Gap of a frustration-free condensate with 3 modes

N bosons with annihilators a, b, c have the Hamiltonian H/N, where H = 2B₁†B₁ + B₂†B₂ + 3B₃†B₃ and
B₁ = a² − ab
B₂ = ab − b²
B₃ = ac − bc
Bound the least nonzero level Δ as N → ∞.

All bounds are rounded outwards (lower ones down, upper ones up). The percentage width comes from the printed bounds.

H is a sum of positive terms hᵢⱼ, one for each pair of particles. On monomials in the creation operators it acts by differentiation, and is an integer matrix. It conserves n(c). Two particles: H = [[4,−2,0], [−4,3,−2], [0,−1,2]] on a²,ab,b²; H = [[3,−3], [−3,3]] on ac,bc; and H = 0 on any other pair. So a pair term has norm at most 6.562.

Upper bounds. A condensate φ on which every B vanishes has zero energy. Move one boson to an eigenvector of the weighted sum of ∇B∇Bᵀ/|φ|². That state is an eigenstate of H/N up to an error of order 1/√N, so each nonzero eigenvalue x is at least Δ. A search for condensates with low x gave these examples. By amplitudes a:b:c,
0:0:1 has [[3,−3,0], [−3,3,0], [0,0,0]], x²(x − 6) = 0, so Δ ≤ 6.
1:1:0 has [[3,−3,0], [−3,3,0], [0,0,0]]/2, x²(x − 3) = 0, so Δ ≤ 3.
6:6:1 has [[111,−111,0], [−111,111,0], [0,0,0]]/73, x²(73x − 222) = 0, so Δ ≤ 222/73.
1:1:1 has [[2,−2,0], [−2,2,0], [0,0,0]], x²(x − 4) = 0, so Δ ≤ 4.
1:1:2 has [[5,−5,0], [−5,5,0], [0,0,0]]/2, x²(x − 5) = 0, so Δ ≤ 5.

Lower bounds. H² sums products of pair terms that coincide (≥ 0), share one particle (T) or are disjoint (R ≥ 0). If T + tR ≥ κH for n particles and some fixed t, averaging over the n-subsets of N particles gives T + tR(n − 3)/(N − 3) ≥ κH(N − 2)/(n − 2). For large N the left side is at most H², so Δ ≥ κ/(n − 2). For n = 3, κ is the least generalized eigenvalue away from the zero mode. On the classes of connected states on which H acts:
a³,a²b,ab²,b³: H = [[12,−4,0,0], [−12,10,−6,0], [0,−6,8,−6], [0,0,−2,6]], T = [[120,−60,20,0], [−180,122,−70,24], [60,−70,68,−54], [0,8,−18,30]], 3κ³ − 66κ² + 399κ − 640 = 0, κ = 2.566
a²c,abc,b²c: H = [[10,−5,0], [−10,9,−8], [0,−4,8]], T = [[90,−63,36], [−126,108,−90], [36,−45,54]], 20κ² − 315κ + 891 = 0, κ = 3.696
ac²,bc²: H = [[6,−6], [−6,6]], T = [[36,−36], [−36,36]], κ = 6
So Δ ≥ 2.56.
For n = 4, t = 1, κ is the least generalized eigenvalue away from the zero mode. On the classes of connected states on which H acts:
a⁴,a³b,a²b²,ab³,b⁴: H = [[24,−6,0,0,0], [−24,21,−10,0,0], [0,−15,18,−12,0], [0,0,−8,15,−12], [0,0,0,−3,12]], T + R = [[576,−228,56,0,0], [−912,606,−324,108,0], [336,−486,464,−324,120], [0,108,−216,282,−264], [0,0,20,−66,144]], 10κ⁴ − 711κ³ + 16872κ² − 154668κ + 444496 = 0, κ = 5.325
a³c,a²bc,ab²c,b³c: H = [[21,−7,0,0], [−21,19,−12,0], [0,−12,17,−15], [0,0,−5,15]], T + R = [[462,−234,80,0], [−702,536,−358,168], [240,−358,410,−396], [0,56,−132,228]], 210κ³ − 11697κ² + 187770κ − 814472 = 0, κ = 7.022
a²c²,abc²,b²c²: H = [[16,−8,0], [−16,15,−14], [0,−7,14]], T + R = [[288,−198,108], [−396,360,−324], [108,−162,216]], 14κ² − 468κ + 3159 = 0, κ = 9.385
ac³,bc³: H = [[9,−9], [−9,9]], T + R = [[108,−108], [−108,108]], κ = 12
So Δ ≥ 2.66.

Lower bounds on Δ as n grows. Knabe's version uses only the n-particle gap ε and the pair term's norm, and the other columns are κ/(n − 2):
n | largest matrix | gap ε of H ≥ | Knabe (ε − 6.562)/(n − 2) | t = 0 | t = 1 | t = 100 | seconds
3 | 4 | 5.304 | none | 2.56 | 2.56 | 2.56 | 0.03
4 | 5 | 8.28 | 0.859 | 2.56 | 2.66 | 2.986 | 0.04
5 | 6 | 11.28 | 1.57 | 2.56 | 2.72 | 2.9931 | 0.04
7 | 8 | 17.29 | 2.1456 | 2.57 | 2.80 | 2.9966 | 0.06
10 | 11 | 26.3 | 2.46 | 2.57 | 2.86 | 2.9980 | 0.09
15 | 16 | 41.31 | 2.67 | 2.57 | 2.908 | 2.9988 | 0.1
25 | 26 | 71.32 | 2.81 | 2.57 | 2.945 | 2.99939 | 0.2

So 2.99939 ≤ Δ ≤ 3, a width of 0.020% of the upper bound. A worst state (uncertified) at n = 25, t = 100 has mean composition 50:50:≈0%, against 50:50:0% for the best condensate above.